Quantum Max Cut on a graph with 7 vertices and 10 edges

On 7 qubits, hᵢⱼ = (1 − SWAPᵢⱼ)/2 projects on a singlet. Bound the top eigenvalue λ of Σ hᵢⱼ over the 10 edges 1–2, 1–4, 2–3, 2–6, 2–7, 3–4, 4–5, 4–7, 5–6, 6–7.

Bounds are rounded outwards (lower ones down, upper ones up). Percentages come from the printed bounds, and the share of λ that the matching achieves is rounded down.

Any state's score bounds λ from below. A maximum cut, {1,3,5,7} | {2,4,6}, misses 2–6, and scores 9/2 as a product state. Singlets on the matching 1–2, 4–5, 6–7 leave 1/4 on the other edges, and score 3 + 7/4 = 4.75.

From above, a star of d edges has Σh ≤ (d+1)/2, so the positive parts of 2⟨h⟩ − 1 form a fractional matching. Its dual, yᵢ + yⱼ ≥ 1 with y = 1 on {2,4,6} (0 elsewhere), gives λ ≤ (10 + 3)/2 = 6.5.

Squares of Hermitian operators are nonnegative, and expand by h² = h and {hᵢⱼ, hᵢₖ} = (hᵢⱼ + hᵢₖ − hⱼₖ)/2.
  (6 − 3(h₁₂ + h₂₃) − h₂₆ − 2h₂₇)² = 36 − 18(h₁₂ + h₂₃) − 7h₂₆ − 13h₂₇ − 4.5h₁₃ − 1.5(h₁₆ + h₃₆) − 3(h₁₇ + h₃₇) − h₆₇, weight 17
  (5 − 2(h₁₄ + h₃₄ + h₄₅ + h₄₇))² = 25 − 10(h₁₄ + h₃₄ + h₄₅ + h₄₇) − 2(h₁₃ + h₁₅ + h₁₇ + h₃₅ + h₃₇ + h₅₇), weight 31
  (4 − h₂₆ − 3h₅₆ − 2h₆₇)² = 16 − 4.5h₂₆ − 10.5h₅₆ − 8h₆₇ − 1.5h₂₅ − h₂₇ − 3h₅₇, weight 29
  (3 − 2(h₂₆ + h₂₇ + h₆₇))² = 9 − 6(h₂₆ + h₂₇ + h₆₇), weight 10
The weighted sum is ≥ 0, with constant 17×36 + 31×25 + 29×16 + 10×9 = 1941. Dropping non-edges, each coefficient of −h should reach 310:
  1–2, 2–3: 17×18 = 306, short by 4 each
  1–4, 3–4: 31×10 = 310
  2–6: 17×7 + 29×4.5 + 10×6 = 309.5, short by 0.5
  2–7: 17×13 + 29×1 + 10×6 = 310
  4–5: 31×10 = 310
  4–7: 31×10 = 310
  5–6: 29×10.5 = 304.5, short by 5.5
  6–7: 17×1 + 29×8 + 10×6 = 309, short by 1
Since h ≤ 1, λ ≤ (1941 + 15)/310 < 6.3097.

Diagonalization certifies 5.99613 ≤ λ ≤ 5.99614. Measured from the lower end, the stars are 8.4% off and these squares 5.2%. At level k of a hierarchy, a semidefinite program finds the best sum of squares of degree-k polynomials in Paulis or swaps:
  Pauli level 1 (16 moments): λ ≤ 8.5329, 42% off
  swap level 1 (81 moments): λ ≤ 6.0114, 0.25% off
  Pauli level 2 (81 moments): λ ≤ 5.9989, 0.046% off
  swap level 2 (141 moments, 0.7 s): λ ≤ 5.99614, <0.001% off

Uncertified ⟨h⟩ at swap level 1 (in brackets, the top eigenstate), for one edge of each symmetry class: 0.71 (0.71) on 1–2, 0.62 (0.62) on 1–4, 0.20 (0.18) on 2–6, 0.53 (0.54) on 2–7, 0.53 (0.53) on 4–5, 0.63 (0.64) on 4–7, 0.85 (0.85) on 5–6, 0.62 (0.61) on 6–7.

Total spin 7/2 scores 0. For each lower total spin S, the top eigenvalue, and its bound from swap level 1 with ⟨hS²⟩ = S(S+1)⟨h⟩ imposed:
  S = 5/2, irrep [6,1], dimension 7 − 1 = 6: 2.935; bound 2.935
  S = 3/2, irrep [5,2], dimension 21 − 7 = 14: 5.056; bound 5.071
  S = 1/2, irrep [4,3], dimension 35 − 21 = 14: 5.996; bound 6.006
Only S = 1/2 has a bound reaching λ.

By the printed squares alone, the matching achieves 4.75/6.3097 ≥ 75.2% of λ.